Bounds on the magnetization curve of the spin-1/2 Heisenberg antiferromagnet on a bond-depleted body-centred cubic lattice, J = (1/3, 1/2, 1/3, 1)

Spins 1/2 sit on an infinite body-centred cubic lattice with 1/8 of its bonds removed. Its 3D cell has four sites (A1 to A4), and A2(−1,−1,−1) is A2 shifted by (−1,−1,−1) cells. Each cell's 14 bonds form four symmetry classes:
class 1, J₁ = 1/3: A1–A2, A1–A2(−1,−1,−1), A3–A4, A3–A4(1,1,1) (making chains)
class 2, J₂ = 1/2: A1–A4(0,0,−1), A1–A4(1,1,0), A2–A3(−1,0,0), A2–A3(0,1,1) (making chains)
class 3, J₃ = 1/3: A1–A4, A1–A4(0,1,0), A2–A3, A2–A3(0,1,0) (making chains)
class 4, J₄ = 1: A1–A2(0,0,−1), A3–A4(1,0,0) (making dimers)
H = Σ J Sᵢ·Sⱼ − h Σ Sᶻᵢ counts each bond once, with ħ = 1. Bound the ground-state energy per site e at every h ≥ 0, and the field h* at which all spins become polarized.

Decimal bounds and ranges are rounded outwards (lower ends down, upper ends up). Gaps and the trial energy's size come from the rounded bounds.

Let c₁, c₂, c₃, c₄ be the mean of ⟨S·S⟩ over each class, and m that of ⟨Sᶻ⟩. Then e = (1/3)c₁ + (1/2)c₂ + (1/3)c₃ + (1/2)c₄ − hm. A piece with total spin T has Tᶻ ≤ T, so any rising line under its levels, plotted against T, is an operator inequality in Tᶻ. Averaged over the piece's symmetry copies, it holds for these means in any state. S₁, S₂, … are a piece's spins as listed, and a sum of spins shares its letter with its quantum number.

The bond A1–A2 has levels −3/4, 1/4 at T = 0, 1, so c₁ ≥ max[−3/4, 2m − 3/4].
The bond A1–A4(0,0,−1) likewise gives c₂ ≥ max[−3/4, 2m − 3/4].
The bond A1–A4 likewise gives c₃ ≥ max[−3/4, 2m − 3/4].
The bond A1–A2(0,0,−1) likewise gives c₄ ≥ max[−3/4, 2m − 3/4].
(a) On the complete bipartite graph of 2 + 3 sites {A1, A3(0,1,0), A2, A2(0,0,−1), A4(1,1,0)}, K = S₁+S₂, L = S₃+S₄+S₅ and T = K+L give K·L = (1/2)T(T+1) − (1/2)L(L+1) − (1/2)K(K+1). Its lowest level for each T is −5/2, −1, 3/2 at T = 1/2, 3/2, 5/2, and Tᶻ averages to 5m. So
  c₁ + 2c₂ + c₃ + 2c₄ ≥ max[−5/2, (15/2)m − 13/4, (25/2)m − 19/4].
(b) On the seven-arm star {A1, A2, A4, A2(0,0,−1), A4(0,1,0), A4(0,0,−1), A4(1,1,0), A2(−1,−1,−1)}, K = S₂+…+S₈ and T = S₁+K give S₁·K = (1/2)T(T+1) − (1/2)K(K+1) − 3/8. Its lowest level for each T is −3/4, −5/4, −7/4, −9/4, 7/4 at T = 0, 1, 2, 3, 4, and Tᶻ averages to 8m. So
  2c₁ + 2c₂ + 2c₃ + c₄ ≥ max[−9/4, 32m − 57/4].

Minimizing e under these, with c₁ ≤ 1/4, c₂ ≤ 1/4, c₃ ≤ 1/4, c₄ ≤ 1/4 and |m| ≤ 1/2, gives a broken line:
h | optimal c₁, c₂, c₃, c₄ | optimal m | e ≥
0 to 1/6 | 1/4, −1/4, −3/4, −3/4 | 0 | −2/3
1/6 to 17/12 | 1/4, −11/20, −11/20, −11/20 | 1/10 | −13/20 − (1/10)h
17/12 to 53/24 | −29/76, −13/76, −29/76, −29/76 | 7/38 | −121/228 − (7/38)h
53/24 to 10/3 | −7/36, −7/36, −7/36, −7/36 | 5/18 | −35/108 − (5/18)h
above 10/3 | 1/4, 1/4, 1/4, 1/4 | 1/2 | 5/12 − (1/2)h
As e is concave in h, and its slope is at least −1/2, only the corners need proof, each by a positive combination of the inequalities:
  h = 0: e = (1/12)c₄ + (1/6)(c₁ + 2c₂ + c₃ + 2c₄) + (1/12)(2c₁ + 2c₂ + 2c₃ + c₄) ≥ −1/16 − 5/12 − 3/16 = −2/3
  h = 1/6: e = (1/12)(c₄ − 2m) + (1/6)(c₁ + 2c₂ + c₃ + 2c₄) + (1/12)(2c₁ + 2c₂ + 2c₃ + c₄) ≥ −1/16 − 5/12 − 3/16 = −2/3
  h = 17/12: e = (1/12)(c₄ − 2m) + (1/12)(2c₁ + 4c₂ + 2c₃ + 4c₄ − 15m) + (1/12)(2c₁ + 2c₂ + 2c₃ + c₄) ≥ −1/16 − 13/24 − 3/16 = −19/24
  h = 53/24: e = (1/12)(c₁ − 2m) + (1/12)(c₃ − 2m) + (1/8)(2c₁ + 4c₂ + 2c₃ + 4c₄ − 15m) ≥ −1/16 − 1/16 − 13/16 = −15/16
  h = 10/3: e = (1/3)(c₁ − 2m) + (1/2)(c₂ − 2m) + (1/3)(c₃ − 2m) + (1/2)(c₄ − 2m) ≥ −1/4 − 3/8 − 1/4 − 3/8 = −5/4

Trial states give upper bounds. In the cone state the spins have azimuth 0° at A1, 180° at A2, 0° at A3, 180° at A4 in every cell, and one polar angle θ. So e ≤ −(5/12) sin²θ + (5/12) cos²θ − (1/2)h cos θ, which is least at cos θ = (3/10)h, up to 1.
State 1 has A1 and A3 down and the rest up: c₁ = −1/4, c₂ = −1/4, c₃ = −1/4, c₄ = −1/4 and m = 0, so e ≤ −5/12.
State 2 has all spins up: c₁ = 1/4, c₂ = 1/4, c₃ = 1/4, c₄ = 1/4 and m = 1/2, so e ≤ 5/12 − (1/2)h.

The pieces are added one at a time below. Gaps are relative to 0.416, the size of the trial energy at h = 0. The last column is what the inequalities allow once e is at most the trial energy, before that is rounded.
h | e ≥ from bonds | with (a) | with (b) | e ≤ | gap | m over its saturated value
0 | −1.250 | −0.750 | −0.667 | −0.416 (state 1) | 60% | ≤ 0.48
0.5 | −1.250 | −0.767 | −0.700 | −0.435 (cone) | 64% | ≤ 0.58
1 | −1.250 | −0.817 | −0.750 | −0.491 (cone) | 62% | ≤ 0.65
1.5 | −1.250 | −0.867 | −0.808 | −0.585 (cone) | 54% | ≤ 0.73
2 | −1.250 | −0.917 | −0.900 | −0.716 (cone) | 44% | 0.05 to 0.80
2.5 | −1.250 | −1.019 | −1.019 | −0.885 (cone) | 32% | 0.18 to 0.88
3 | −1.250 | −1.158 | −1.158 | −1.091 (cone) | 16% | 0.38 to 0.95

Above h = 10/3 the lower bound equals the polarized state's energy, so h* ≤ 10/3 < 3.334. The cone is lower than that state up to h = 10/3. So h* = 10/3 exactly.